Quantum bond vibrations in a C₁₅H₁₁⁻ skeleton with one four-membered ring, one seven-membered ring and one eight-membered ring

In a Su–Schrieffer–Heeger model without Coulomb terms, 16 π electrons in all, each of spin ½, move on 15 carbon atoms, bonded along 1–2–3–4–5–6–7–1, 3–9–10–11–12–13–14–15–8–9, 4–8. The one-electron matrix h has −t on each of the 17 bonds, and each t is the coordinate of its own untruncated oscillator, with the potential (t − 1)²/κ and the quantum ω. In units of an unstrained bond's hopping, κ = 0.5 and ω = 0.05. Enclose the ground energy E, counted from the free oscillators' zero-point energy.

Bounds are rounded outwards (lower ones down, upper ones up), and both terms of a bond's energy are rounded so as to lower it. The tables' gaps come from the printed numbers.

At t = 1, det(x + h) = x(x² − x − 1)(x³ + x² − 2x − 1)(x⁴ + 2x³ − 3x² − 4x + 1)(x⁵ − 2x⁴ − 6x³ + 10x² + 9x − 11). The occupied Hückel levels are −2.513, −1.867, −1.618, −1.496, −1.247, −0.890, −0.220, 0, which before rounding give −19.698. A Lewis structure that doubles 1–7, 3–4, 5–6, 8–15, 9–10, 11–12, 13–14, at t = 1.5, gives E ≤ −7·2.5 = −17.5.

At any geometry the electrons' energy is at least −tr|X| + μ, with X = h − μ, and tr|X| ≤ tr(A + XA⁻¹X)/2 for every matrix A > 0. That is quadratic in the t's, so H lies above a set of softened harmonic oscillators. For μ = 0 and a diagonal A, each atom adds −A/2. A bond gains −ct², with c the mean of 1/A on its two atoms, and its ground energy is −c/(1 − κc) + (ω/2)(√(1 − κc) − 1).
A = 2, as in McClelland's bound, gives E ≥ −15·1 − 17(0.6667 + 0.0034) = −26.3917. Better, take A = 1.9 on the eleven atoms with two bonds and 2.3 on the four atoms with three bonds:
nine bonds of type 2–2: c = 10/19, 1 − κc = 14/19, energy −0.7143 − 0.0036
four bonds of type 2–3: c = 210/437, 1 − κc = 332/437, energy −0.6326 − 0.0033
four bonds of type 3–3: c = 10/23, 1 − κc = 18/23, energy −0.5556 − 0.0029
So E ≥ −(11·1.9 + 4·2.3)/2 − 9·0.7179 − 4·0.6359 − 4·0.5585 = −26.2887.

From above, relaxing the bonds to t = 1 + κp, with p the bond order, moves the levels to −3.16, −2.45, −2.10, −1.98, −1.66, −1.13, −0.28, −0.04, at an elastic cost of 2.943. From the unrounded levels, that determinant gives E ≤ −22.626, and mixing in states with one phonon and one electron–hole pair gives E ≤ −22.654 (30 ms). The unrounded levels' HOMO–LUMO gap goes from 0.445 to 0.627. The tables give upper minus lower bound relative to the upper bound's gain over Hückel, here 2.956. The choice A = |X|, with μ at the Fermi level, makes the inequality exact at one geometry. At the relaxed one its diagonal is 1.69, 1.66, 1.87, 1.87, 1.66, 1.69, 1.68, 1.85, 1.85, 1.67, 1.67, 1.67, 1.67, 1.67, 1.67. The first two rows are worked above, and each later bound is a separate certificate with a full matrix A.
A | E ≥ | gap
a number | −26.3917 | 126%
by number of bonds | −26.2887 | 123%
|X| with every t ≈ 1.29 | −22.837 | 6.2%
|X| at the relaxed geometry | −22.760 | 3.6%
optimized (30 ms) | −22.757 | 3.5%

At the relaxed geometry the comparison potential touches the true one and is convex, so for classical nuclei that geometry is the global minimum (to 10⁻⁶ in energy). The optimized A leaves frequencies of 0.51 to 0.88 times ω. Against the determinant it loses 0.131, 2.8% of that in the potential's minimum and 97.2% in zero-point energy, while the phonon admixture gains 0.028. Uncertified:
bonds | Hückel p | relaxed t | mean t in the lower bound
1–2, 5–6 | 0.65 | 1.32 | 1.32
1–7, 6–7 | 0.63 | 1.32 | 1.31
2–3, 4–5 | 0.60 | 1.30 | 1.30
3–4 | 0.40 | 1.17 | 1.17
3–9, 4–8 | 0.50 | 1.27 | 1.26
8–9 | 0.40 | 1.19 | 1.19
8–15, 9–10 | 0.55 | 1.26 | 1.27
10–11, 12–13, 14–15 | 0.68 | 1.36 | 1.35
11–12, 13–14 | 0.57 | 1.26 | 1.27

one change | range of relaxed t | E ≥, relaxed A | E ≥, optimized A | E ≤ | gap
ω = 0.03 | as above | −22.707 | −22.706 | −22.643 | 2.1%
ω = 0.3 | as above | −23.429 | −23.327 | −22.768 | 18%
ω = 0.5 | as above | −23.964 | −23.730 | −22.838 | 28%
ω = 1 | as above | −25.301 | −24.627 | −22.973 | 51%
κ = 0.1 | 1.04 to 1.07 | −20.311 | −20.311 | −20.288 | 3.9%
κ = 0.2 | 1.08 to 1.14 | −20.923 | −20.922 | −20.879 | 3.6%
κ = 0.3 | 1.11 to 1.21 | −21.535 | −21.533 | −21.470 | 3.6%
κ = 1.2 | 1.24 to 2.00 | unstable | −27.130 | −26.852 | 3.9%
κ = 1.5 | 1.20 to 2.32 | unstable | −29.103 | −28.696 | 4.5%